A decomino in the magnetic field B = 2

· · ■ ■ ·
■ ■ ■ ■ ■
■ ■ ■ · ·

These unit squares have the origin at the picture's lower left corner. Bound the lowest eigenvalue λ₁ of the continuum (−i∇ − A)², with curl A = B and hard walls.

Bounds, including that on |A|, are rounded outwards (lower ones down, upper ones up). Percentages come from the printed bounds.

The flux is 2×10/2π = 3.18 quanta. Take A = B(0.1x − 0.7y + 0.8, 0.3x − 0.1y − 0.6).

hull corner | A/B | squared
(0, 2) | (−0.6, −0.8) | 1
(0, 0) | (0.8, −0.6) | 1
(3, 0) | (1.1, 0.3) | 1.3
(5, 1) | (0.6, 0.8) | 1
(5, 2) | (−0.1, 0.7) | 0.5
(4, 3) | (−0.9, 0.3) | 0.9
(2, 3) | (−1.1, −0.3) | 1.3

So |A| ≤ 1.15B, and by the triangle inequality no √λₙ moves faster than 1.15 per unit of B. If the bound so carried for level n exceeds Ritz value n − 1, Lehmann–Goerisch restores tight lower bounds below n. Each step thus spends at least one level. At B = 0, where Lehmann–Goerisch starts the chain from Liu's bound on a higher level, 3.1616 ≤ λ₁ ≤ 3.1620. Each row carries one bound to the next field, checks it against the Ritz value below it, and encloses λ₁ there.

at the old B | new B | carried bound | Ritz | λ₁
λ₂₂ ≥ 38.25 | 0.2 | (√38.25 − 0.23)² ≥ 35.45 | λ₂₁ ≤ 34.93 | 3.165 to 3.166
λ₂₁ ≥ 34.59 | 0.22 | (√34.59 − 0.023)² ≥ 34.31 | λ₂₀ ≤ 33.89 | 3.166 to 3.167
λ₂₀ ≥ 33.61 | 0.4 | (√33.61 − 0.207)² ≥ 31.25 | λ₁₉ ≤ 30.89 | 3.177 to 3.178
λ₁₉ ≥ 30.61 | 0.44 | (√30.61 − 0.046)² ≥ 30.10 | λ₁₈ ≤ 29.70 | 3.180 to 3.182
λ₁₈ ≥ 29.49 | 0.48 | (√29.49 − 0.046)² ≥ 28.99 | λ₁₇ ≤ 28.71 | 3.184 to 3.185
λ₁₇ ≥ 28.52 | 0.56 | (√28.52 − 0.092)² ≥ 27.54 | λ₁₆ ≤ 27.26 | 3.192 to 3.194
λ₁₆ ≥ 27.05 | 0.6 | (√27.05 − 0.046)² ≥ 26.57 | λ₁₅ ≤ 26.20 | 3.197 to 3.198
λ₁₅ ≥ 26.07 | 0.72 | (√26.07 − 0.138)² ≥ 24.67 | λ₁₄ ≤ 24.38 | 3.213 to 3.214
λ₁₄ ≥ 24.20 | 0.84 | (√24.20 − 0.138)² ≥ 22.86 | λ₁₃ ≤ 22.55 | 3.231 to 3.233
λ₁₂ ≥ 22.07 | 1 | (√22.07 − 0.184)² ≥ 20.37 | λ₁₁ ≤ 20.10 | 3.261 to 3.262
λ₁₁ ≥ 20.02 | 1.14 | (√20.02 − 0.161)² ≥ 18.60 | λ₁₀ ≤ 18.44 | 3.290 to 3.292
λ₁₀ ≥ 18.39 | 1.38 | (√18.39 − 0.276)² ≥ 16.09 | λ₉ ≤ 15.86 | 3.350 to 3.351
λ₉ ≥ 15.82 | 1.46 | (√15.82 − 0.092)² ≥ 15.09 | λ₈ ≤ 14.89 | 3.372 to 3.374
λ₈ ≥ 14.80 | 1.56 | (√14.80 − 0.115)² ≥ 13.92 | λ₇ ≤ 13.78 | 3.402 to 3.403
λ₇ ≥ 13.75 | 1.78 | (√13.75 − 0.253)² ≥ 11.93 | λ₆ ≤ 11.82 | 3.473 to 3.475
λ₆ ≥ 11.77 | 1.86 | (√11.77 − 0.092)² ≥ 11.14 | λ₅ ≤ 11.00 | 3.501 to 3.503
λ₅ ≥ 10.95 | 2 | (√10.95 − 0.161)² ≥ 9.910 | λ₄ ≤ 9.381 | 3.55413 to 3.55465

After 17 steps with 1331 quintic functions (7.3 s), 3.55413 ≤ λ₁ ≤ 3.55465, a width of 0.13% of the magnetic shift, which is about 3.55465 − 3.1616 = 0.39305. Also 4.725 ≤ λ₂ ≤ 4.726 and 6.668 ≤ λ₃ ≤ 6.670. The Landau bound λ₁ ≥ B reaches 56% of λ₁, and the diamagnetic bound, which is the field-free 3.1616, reaches 89%. Uncertified, the field-free state has the position covariance C ≈ [0.527, 0.182; 0.182, 0.245], so its shift B² det C/tr C ≈ 0.497 in the best linear gauge is 1.26 times the true one.